48 particles with the Coulomb repulsion 1/r in a periodic 2D cell

48 identical classical particles lie in a periodic cell of area 48, which is a square. They and their images interact by v(r) = 1/r, in a uniform neutralizing background. Enclose e₀, the least value of the energy per particle e.

Bounds, including those on the frustration, are rounded outwards (lower ones down, upper ones up) after allowing for numerical error, which can move even a round value. Gaps come from the printed bounds.

The edges are 6.928, 6.928, and the wave exp(2πik·x) with indices (n₁ n₂) has k² = q/48, where q = n₁² + n₂². Take Ewald's split v = s + w with s = erfc(√π r)/r, and let a hat denote the Fourier transform. Then e = b + ½ Σ s(r) + ½ Σ m ŵ(k). The first sum is over a particle's partners and images, averaged over particles, and the second over k ≠ 0, with m = |Σ exp(2πik·x)|²/2304. The constant is b = [−ŝ(0) − w(0)]/2 = −2. Both sums are nonnegative, so e₀ ≥ −2.0001.

A Bravais lattice fits if its reciprocal basis has integer indices with determinant ±48. The best found are:
basis | q | first three r (partners) | ½ Σ s | ½ Σ m ŵ | e, at most
(4 6) (4 −6) | 52, 52 | 1.041 (4), 1.155 (2), 1.732 (2) | 0.02075 | 0.02075 | −1.95850
(1 7) (7 1) | 50, 50 | 1.021 (4), 1.225 (2), 1.633 (2) | 0.02239 | 0.02239 | −1.95522
(3 6) (5 −6) | 45, 61 | 0.968 (2), 1.127 (2), 1.155 (2) | 0.02321 | 0.02321 | −1.95358
(3 −6) (7 2) | 45, 53 | 0.968 (2), 1.051 (2), 1.291 (2) | 0.02476 | 0.02476 | −1.95048
None of 304 numerical descents beats the first.

Following Delsarte and Yudin, move a function g(x) = Σ g_k cos(2πk·x)/48 from the first sum to the second. Both stay nonnegative if g lies below s summed over images and g_k ≥ −ŵ(k), and the bound rises by [g₀ − g(0)]/2. Linear programs find g, and Taylor bounds on boxes prove the inequality. Gaps are relative to the 0.0415 between b and the upper bound. Unused waves have g_k = 0, so their ½ Σ m ŵ is dropped, which is listed for the best trial on the same scale. The relaxed (dual) optimum can give an unused wave an impossible m ≤ −0.002, and the first with k² < 5.5 is named.
q up to | waves | lower bound | gap | dropped | violated | seconds
16 | 48 | −1.9972 | 93% | 50% | m(4 1) = −0.45 | 0.08
32 | 100 | −1.9845 | 63% | 50% | m(5 3) = −0.36 | 0.1
53 | 176 | −1.9761 | 42% | 7.9% | m(8 2) = −0.033 | 0.3
106 | 340 | −1.96031 | 4.4% | under 0.1% | m(10 3) = −0.18 | 0.5
160 | 504 | −1.95978 | 3.1% | under 0.1% | m(10 8) = −0.15 | 0.9
241 | 756 | −1.95977 | 3.1% | under 0.1% | m(13 9) = −0.012 | 0.7
So −1.95977 ≤ e₀ ≤ −1.95850.

Some waves of the best certificate, with m averaged over those related by symmetry (uncertified; 0 means zero within the solvers' tolerance):
indices | number | q | k | ŵ | ŵ + g_k | m, relaxed | m, trial
(1 0) | 4 | 1 | 0.144 | 4.97 | 5.01 | 0 | 0
(1 1) | 4 | 2 | 0.204 | 2.98 | 3.02 | 0 | 0
(2 0) | 4 | 4 | 0.289 | 1.63 | 1.65 | 0 | 0
(5 3) | 8 | 34 | 0.842 | 0.0415 | 0.0215 | 0 | 0
(6 0) | 4 | 36 | 0.866 | 0.0346 | 0.0153 | 0 | 0
(6 1) | 8 | 37 | 0.878 | 0.0316 | 0.0131 | 0 | 0
(6 2) | 8 | 40 | 0.913 | 0.0242 | 0.00778 | 0 | 0
(5 4) | 8 | 41 | 0.924 | 0.0222 | 0.00620 | 0 | 0
(6 3) | 8 | 45 | 0.968 | 0.0157 | 0.0026 | 0 | 0
(7 0) | 4 | 49 | 1.010 | 0.0112 | 0.00015 | 0 | 0
(5 5) | 4 | 50 | 1.021 | 0.0103 | 8.3×10⁻⁵ | 0 | 0
(7 1) | 8 | 50 | 1.021 | 0.0103 | 0 | 0.061 | 0
(6 4) | 8 | 52 | 1.041 | 0.00872 | 0 | 0.13 | 0.50
(7 2) | 8 | 53 | 1.051 | 0.00803 | 0 | 0.22 | 0
(7 3) | 8 | 58 | 1.099 | 0.00533 | 0 | 0.12 | 0
(6 5) | 8 | 61 | 1.127 | 0.00418 | 0 | 0.15 | 0
(8 0) | 4 | 64 | 1.155 | 0.00329 | 0 | 0.17 | 0.50
(7 4) | 8 | 65 | 1.164 | 0.00304 | 0.00053 | 0 | 0
(8 1) | 8 | 65 | 1.164 | 0.00304 | 0.00011 | 0 | 0
(8 2) | 8 | 68 | 1.190 | 0.00239 | 0.00061 | 0 | 0
(12 0) | 4 | 144 | 1.732 | 8.17×10⁻⁶ | 0.00021 | 0 | 0.50
Over all waves, and from unrounded values, the trial's ½ Σ (ŵ + g_k) m is 17% of the gap, with 17% from (12 0), and its pairs' s − g is the rest.

The infinite triangular crystal has e = −1.960516. This cell provably frustrates it, by between 0.00074 and 0.0021 per particle.